Is there a gap in a chain of 4 species with biased exchange?

Each site of an infinite chain has the states |0⟩, |1⟩, |2⟩, |3⟩, and H = Σhᵢ, where hᵢ acts on 2 consecutive sites as P₁ + P₂ + P₃ + P₄ + (1/2)P₅, with orthogonal projectors on
P₁: |01⟩ − 3|10⟩
P₂: |02⟩ − 4|20⟩
P₃: |03⟩ − 3|30⟩
P₄: 2|12⟩ − 3|21⟩
P₅: |11⟩
Bound Δ, the infimum of the positive spectrum over all finite defects and domain walls between zero-energy states.

All bounds are rounded outwards (lower ones down, upper ones up). The percentage after “at least” comes from the printed bounds, and is rounded down.

The moves conserve the counts N(1), N(2) and N(3). Up to period 3, the repeating patterns on which no term acts are 0, 2, 3, 13, 23, 133, 223 and 233.

Upper bounds. H maps a finite defect in such patterns only to other shapes and positions of it, and any positive level among these is at least Δ (z is the Bloch phase per step, tried at ±1). A search of hundreds of defects for low levels gave these examples:
- …000 2 000… only hops, in steps of 1. On it 17H = 17 − 4z − 4z⁻¹. At z = 1 this is 9/17.
- …000 1 000… only hops, in steps of 1. On it 10H = 10 − 3z − 3z⁻¹. At z = 1 this is 2/5.
- …222 1 222… only hops, in steps of 1. On it 13H = 13 − 6z − 6z⁻¹. At z = 1 this is 1/13.

On 3 sites, h₁+h₂ splits the strings on which it acts into connected classes. Those with the lowest nonzero levels are:
001 010 100 (and 4 more with this spectrum): [[1,−3,0], [−3,10,−3], [0,−3,9]]/10, eigenvalues 0, 7/10, 13/10
002 020 200 (and 1 more with this spectrum): [[1,−4,0], [−4,17,−4], [0,−4,16]]/17, eigenvalues 0, 13/17, 21/17
011 101 110: [[6,−3,0], [−3,10,−3], [0,−3,14]]/10, characteristic polynomial (x − 1)(50x² − 100x + 33), eigenvalues (10 − √34)/10, 1, (10 + √34)/10
012 021 102 120 201 210: [[901,−1020,−663,0,0,0], [−1020,1660,0,0,−520,0], [−663,0,2119,−520,0,0], [0,0,−520,2760,0,−1020], [0,−520,0,0,2301,−663], [0,0,0,−1020,−663,3519]]/2210, characteristic polynomial x(x − 2)(442x² − 884x + 413)², eigenvalues 0, 0.744 (×2), 1.26 (×2), 2
023 203 230: [[10,−40,0], [−40,177,−51], [0,−51,153]]/170, characteristic polynomial x(85x² − 170x + 77), eigenvalues 0, (85 − 2√170)/85, (85 + 2√170)/85
112 121 211: [[21,−12,0], [−12,26,−12], [0,−12,31]]/26, characteristic polynomial (x − 1)(676x² − 1352x + 363), eigenvalues (26 − √313)/26, 1, (26 + √313)/26
113 (and 1 more with this spectrum): 1/2
122 212 221: [[4,−6,0], [−6,13,−6], [0,−6,9]]/13, eigenvalues 0, 7/13, 19/13

Lower bounds. Let εₘ be the least nonzero level of m consecutive terms with open ends. Terms more than 1 apart commute, so their products are ≥ 0, and ‖h‖ ≤ 1. Squaring the block and adding its translates, as Knabe did, then gives Δ ≥ (mεₘ − 1)/(m − 1), which no length below makes positive. Gosset and Mozgunov's weights j(m + 1 − j) on the terms give (28/27)(ε₆ − 3/28) at m = 6. A semidefinite program also finds a γ for which H² − γH splits into positive m-term pieces and positive distant products, so Δ ≥ γ.
m | largest matrix | εₘ ≥ | in the class of | Gosset–Mozgunov | unknowns in the program | γ | seconds
2 | 6 | 0.3195 | 112 | none | 5 | 0.0769230 | 0.07
3 | 12 | 0.2351 | 1122 | none | – | not run | 0.05
4 | 30 | 0.1886 | 11222 | none | – | not run | 0.1
5 | 90 | 0.1601 | 112222 | 0.0188 | – | not run | 0.3
6 | 210 | 0.1413 | 1122222 | 0.0354 | – | not run | 1

A short certificate, checked exactly, is M = {h₁,h₂} + ΣᵢΣ_P aᵢ(P) g(P) Pᵢ ≥ 0, where h = Σg(P) P:
projector | g | a₁, a₂ | g − Σa
P₁, P₂, P₃ | 1 | 1/2, 11/26 | 1/13
P₄ | 1 | 6/13, 6/13 | 1/13
P₅ | 1/2 | 1/3, 7/78 | 1/13
The anticommutators have total weight 1 at distance 1, as in H², and farther terms commute and have products ≥ 0. So the translates of M add up to at most H² − (1/13)H, and Δ ≥ 1/13. On each class of connected states on which a term acts, M is
001 010 100 (and 4 more with this spectrum): [[55,−204,117], [−204,794,−546], [117,−546,585]]/1300, characteristic polynomial x(65000x² − 71700x + 7189), eigenvalues 0, 0.112, 0.992
002 020 200 (and 1 more with this spectrum): [[187,−852,416], [−852,4045,−2548], [416,−2548,3536]]/7514, eigenvalues 0, 0.171, 0.863
011 101 110: [[760,−1287,351], [−1287,2622,−2133], [351,−2133,5645]]/3900, eigenvalues 0.000784, 0.548, 1.77
012 021 102 120 201 210: eigenvalues 0, 0.151, 0.165, 0.903, 0.924, …
023 203 230: [[130,−624,312], [−624,3099,−1809], [312,−1809,1683]]/4420, eigenvalues 0, 0.106, 1.01
032 302 320: [[221,−741,312], [−741,2567,−1376], [312,−1376,1760]]/4420, eigenvalues 0, 0.176, 0.853
111: 37/52
112 121 211: [[1250,−1188,432], [−1188,1800,−1548], [432,−1548,2143]]/2028, eigenvalues 0.00572, 0.584, 1.97
113: 1/6
122 212 221: [[24,−60,36], [−60,150,−90], [36,−90,54]]/169, eigenvalues 0 (×2), 228/169
123 213 (and 1 more with this spectrum): [[24,−36], [−36,54]]/169, eigenvalues 0, 6/13
311: 7/156

The certificate meets the last defect's level, so Δ = 1/13 exactly. The level ε₆ exceeds Δ by at least 83%.